The magnetization curve of the spin-1 Heisenberg bond-alternating chain with single-ion anisotropy

Each cell n ∈ ℤ has spins aₙ and bₙ of length 1 (ħ = 1), and

H = H₀ − h Sᶻ_total, with H₀ = Σₙ [aₙ·bₙ + 1.5 bₙ·aₙ₊₁ − 0.5 [(aᶻₙ)² + (bᶻₙ)²]].

Bound M, the ground state's Sᶻ per cell, for h ≥ 0.

Bounds on energies, M and h are rounded outwards (lower ones down, upper ones up). Widths come from the printed bounds.

Let e(h) be the ground-state energy per cell. At h = 1.2, the translates of

K = 0.25 a₁·b₁ + 0.75 a₂·b₂ + b₁·a₂ + 0.5 b₂·a₃ − 0.25 (aᶻ₂)² − 0.25 (aᶻ₃)² − 0.25 (bᶻ₁)² − 0.25 (bᶻ₂)² − 0.95 aᶻ₂ − 0.25 aᶻ₃ − 0.5 bᶻ₁ − 0.7 bᶻ₂

add up to H. The lowest sectors of K begin at −4.463 for total Sᶻ = −1 (45 states), −4.453 for 0 (51), −4.477 for 1 (45) and −4.201 for 2 (30). So e(1.2) ≥ −4.477.

Below, L ≤ e comes in the same way from clusters of up to six spins, with the best added operator that cancels between translates. These are separate certificates, which are not printed, and L(1.2) = −4.365 improves on the bound from K. A matrix-product state with ⟨H₀⟩ ≤ ε and magnetization m (both rounded safely) gives e ≤ U = ε − hm, rounded up. Reversing all spins shows that M ≥ 0 for h > 0. A ground state at h is a trial state at h′, so (h′ − h)M ≤ U(h) − L(h′), and the best h′ on each side gives the last column. A cluster certificate proves M = 2 for h > 4.501.

h | ε | m | U | L | proved M
0 | −4.278 | 0 | −4.278 | −4.359 | within ±0.073
0.4 | −4.278 | 0 | −4.278 | −4.359 | 0 to 0.11
0.8 | −4.2625 | 0.0209 | −4.2792 | −4.359 | 0 to 0.22
1.2 | −4.102 | 0.1811 | −4.3193 | −4.365 | 0 to 0.40
1.6 | −3.8576 | 0.3556 | −4.4265 | −4.478 | 0.15 to 0.59
2 | −3.5422 | 0.5308 | −4.6038 | −4.66 | 0.31 to 0.78
2.4 | −3.1414 | 0.7128 | −4.8521 | −4.917 | 0.48 to 0.94
2.8 | −2.6343 | 0.9077 | −5.1758 | −5.227 | 0.64 to 1.13
3.2 | −2.0193 | 1.1125 | −5.5793 | −5.626 | 0.88 to 1.35
3.6 | −1.2704 | 1.3327 | −6.0681 | −6.117 | 1.10 to 1.52
4 | −0.4481 | 1.5491 | −6.6445 | −6.673 | 1.31 to 1.73
4.4 | 0.6593 | 1.8117 | −7.3121 | −7.334 | 1.59 to 1.97
4.8 | 1.5 | 2 | −8.1 | −8.1 | 2

The trial states stay at m ≈ 0 from h = 0 to 0.4, but with U − L up to 0.081 there, M is held only loosely. The trial state at h = 0 has, averaged over n, ⟨aₙ·bₙ⟩ = −1.169, ⟨bₙ·aₙ₊₁⟩ = −1.534, ⟨(aᶻₙ)²⟩ = 0.808 and ⟨(bᶻₙ)²⟩ = 0.808.

At h = 0.4, the rows 0 and 1.2 give (−4.359 + 4.278)/0.4 ≤ M ≤ (−4.278 + 4.365)/0.8. That interval depends on the cluster (a run of sites in the order a₁, b₁, a₂, …) as follows. The row a₁…a₃ beats the −4.477 of K on the same cluster, because K has only simple weights and no other added operator.

best of up to three clusters of each length, by the sum of both L | L(0) | L(1.2) | M(0.4) | width, as a part of saturation | time
a₁b₁a₂ | −4.537 | −4.819 | 0 to 0.68 | 34% | 0.1 s
b₁…a₃ | −4.504 | −4.514 | 0 to 0.30 | 15% | 0.2 s
a₁…a₃ | −4.362 | −4.395 | 0 to 0.15 | 7.5% | 0.5 s
first table (up to 6 spins) | −4.359 | −4.365 | 0 to 0.11 | 5.5% | 3 s

The rounded table can't prove an exactly flat plateau, but it limits how wide one can be. A state of magnetization M has ⟨H₀⟩ ≥ L + hM for every row of the first table. To be a ground state it must lie at or below every trial energy, which is possible only between the fields listed here for chosen values of M.

M | ⟨H₀⟩ ≥ | lowest h | highest h
0 | −4.359 | 0 | (−3.8576 + 4.359)/0.3556 ≤ 1.42
1 | −2.426 | (−2.426 + 3.1414)/(1 − 0.7128) ≥ 2.49 | (−1.2704 + 2.426)/(1.3327 − 1) ≤ 3.48